The hyperfine ground state of a trapped electron with 64 nuclei

A spin 1/2, S₁, has H = Σ A S₁·I (model values, MHz) with 8 × ²³Na (I = 3/2, A = 60), 8 × ³⁹K (I = 3/2, A = 50), 12 × ¹⁹F (I = 1/2, A = 40), 12 × ²³Na (I = 3/2, A = 30) and 24 × ³⁹K (I = 3/2, A = 6). Bound the lowest energy E₀.

Bounds are rounded outwards (lower ones down, upper ones up), term by term in the sums for δ. Errors come from the printed bounds.

E₀ is at least the sum of the minima of H's parts, and for spins a ≤ b a dot product lies between −a(b+1) and ab. Nucleus by nucleus, E₀ ≥ −8×60×(1/2)×(3/2 + 1) − 8×50×(1/2)×(3/2 + 1) − 12×40×(1/2)×(1/2 + 1) − 12×30×(1/2)×(3/2 + 1) − 24×6×(1/2)×(3/2 + 1) = −2090.

Call the groups' total spins S₂ to S₆. A star of bonds has no sign problem, so by Perron–Frobenius the ground state has each at its largest size, K = 8×3/2 = 12 for S₂, 8×3/2 = 12 for S₃, 12×1/2 = 6 for S₄, 12×3/2 = 18 for S₅ and 24×3/2 = 36 for S₆. Lieb–Mattis gives its total spin, S = |12 + 12 + 6 + 18 + 36 − 1/2| = 167/2. The collinear state gives E₀ ≤ −(1/2)×(60×12 + 50×12 + 40×6 + 30×18 + 6×36) = −1158, and group by group E₀ ≥ −60×(1/2)×(12 + 1) − 50×(1/2)×(12 + 1) − 40×(1/2)×(6 + 1) − 30×(1/2)×(18 + 1) − 6×(1/2)×(36 + 1) = −1251.

Slice the couplings into nested layers, each with one coupling to a sum of spins S(…):
  10 S₁·S₂ ≥ −10×(1/2)×(12 + 1) = −65
  10 S₁·S(2,3) ≥ −10×(1/2)×(24 + 1) = −125
  10 S₁·S(2,3,4) ≥ −10×(1/2)×(30 + 1) = −155
  24 S₁·S(2,3,4,5) ≥ −24×(1/2)×(48 + 1) = −588
  6 S₁·S(2…6) ≥ −6×(1/2)×(84 + 1) = −255
So E₀ ≥ −1188.

For spin 1/2 and A > 0 the ground state has every group up and the central spin down, mixed with single flip-flops. Its energy is −ΣAK/2 − δ, where the secular equation reads δ = Σ A²K/(2ΣAK + 2δ − A). Here 2ΣAK = 4632 and A²K = 60²×12 = 43200, 50²×12 = 30000, 40²×6 = 9600, 30²×18 = 16200, 6²×36 = 1296. The right side falls with δ, so upper and lower bounds alternate, starting from half the largest A:
  δ ≤ 30 gives δ ≥ 43200/4632 + 30000/4642 + 9600/4652 + 16200/4662 + 1296/4686 ≥ 9.32 + 6.46 + 2.06 + 3.47 + 0.27 = 21.58
  δ ≥ 21.58 gives δ ≤ 43200/4615.16 + 30000/4625.16 + 9600/4635.16 + 16200/4645.16 + 1296/4669.16 ≤ 9.37 + 6.49 + 2.08 + 3.49 + 0.28 = 21.71
So E₀ ≥ −(4632/4 + 21.71) = −1179.71, and E₀ ≤ −1179.58.

From above, couple spins of sizes a and b to c (a ⊗ b → c), step by step. In a coupled state Sᵢ acts as gᵢS(X) (projection theorem), with g = 1 at first. Joining X to Y adds the energy G times the product S(X)·S(Y), where G = Σ A gᵢgⱼ over the bonds between them:
  Align S(2,3,4,5) to 48: g = 1/8 for spin 6, 1/4 for spin 12 and 3/8 for spin 18.
  S₁ with S(2,3,4,5), 1/2 ⊗ 48 → 95/2: product (2303.75 − 0.75 − 2352)/2 = −24.5, G = 60×(1/4) + 50×(1/4) + 40×(1/8) + 30×(3/8) = 43.75, energy −1071.875; g scales by (0.75 − 24.5)/2303.75 = −1/97 and 98/97.
  S(1…5) with S₆, 95/2 ⊗ 36 → 167/2: product (7055.75 − 2303.75 − 1332)/2 = 1710, G = 6×(−1/97) = −6/97, energy −10260/97.
So E₀ ≤ −1071.875 − 10260/97 < −1177.6, with S = 167/2.

Diagonalizing 6 states certifies −1179.682 ≤ E₀ ≤ −1179.681 MHz. Measured from the upper end, and relative to the 21.681 that it gains below the collinear state, the errors are 4199% for nuclei, 329% for groups, 38% for layers, 0.13% for δ's lower bound on E₀ and 9.6% for the coupled state. At total Sᶻ = 167/2, ⟨Sᶻ⟩ ≈ −0.491 for S₁, 11.996 for S₂, 11.997 for S₃, 5.999 for S₄, 17.999 for S₅ and 36.000 for S₆.